Onsager's bound for 45 ions in a round harmonic trap

45 classical point ions move in three dimensions: 15 of kind A (charge q = 1, stiffness s = 1) and 30 of kind B (charge q = 2, stiffness s = 3). A pair at distance r has the energy qq′/r, and the trap gives each particle qsρ²/2, where ρ is its distance from the centre. A charge 4 of the same sign is fixed at the centre. Enclose the lowest energy E₀.

Bounds are rounded outwards (lower ones down, upper ones up). Percentage gaps come from the printed bounds.

Onsager's idea is to smear each charge over a ball of radius a. By Newton's theorem that can only lower the repulsions, and it adds the self-energy 3q²/(5a). The result is a charged fluid, whose energy is convex in its density, so it can't lie below the fluid's equilibrium.

The fluid. A layer that encloses the charge y balances at ρ³ = y/s, and adds (3/2)(sy²)^(1/3) per unit charge, whose integral is 0.9(sy⁵)^(1/3). Stiffer kinds lie inside, with empty gaps between them.
kind | y | ρ | energy
B | 4 to 64 | 1.101 to 2.773 | 1316.09
A | 64 to 79 | 4 to 4.291 | 387.44
The total is 1703.53.

Smearing also raises a particle's trap energy by (3/10)qsa². The two costs are least at a³ = q/s, when the ball has the fluid's density, and then total 0.9q²/a. The table uses the unrounded a.
kind | a | cost each | cost in all
A | 1 | 0.9 | 13.50
B | 0.8736 | 4.12097 | 123.63
Subtracting 137.13 gives E₀ ≥ 1566.40.

The best of 300 numerical descents gives 1566.40 ≤ E₀ ≤ 1575.94. Its particles lie at these ρ:
kind | fluid | crystal | 2a | median distance to the nearest particle of any kind
A | 4.00–4.29 | 15 at 4.10–4.11 | 2.00 | 2.20
B | 1.10–2.77 | 30 at 2.02–2.19 | 1.75 | 1.36

Overlapping balls account for 8.1% of the gap (uncertified, from unrounded values): 84 BB pairs within 1.75, the closest at 1.34. The rest is the smeared crystal's energy above the fluid's. Relative to the correlation energy, 127.6, by which the crystal undercuts the 1703.53 of the fluid, the gap is 7.5%. Other shapes, each at its best size, do no better:
smearing | lower bound | gap
hollow spheres | 1559.5 | 13%
Gaussian clouds | 1561.7 | 11%
balls of one radius, 0.885 | 1566.19 | 7.6%

By the virial theorem the trap holds a third of E₀, so in any ground state its energy is between 522.13 and 525.32.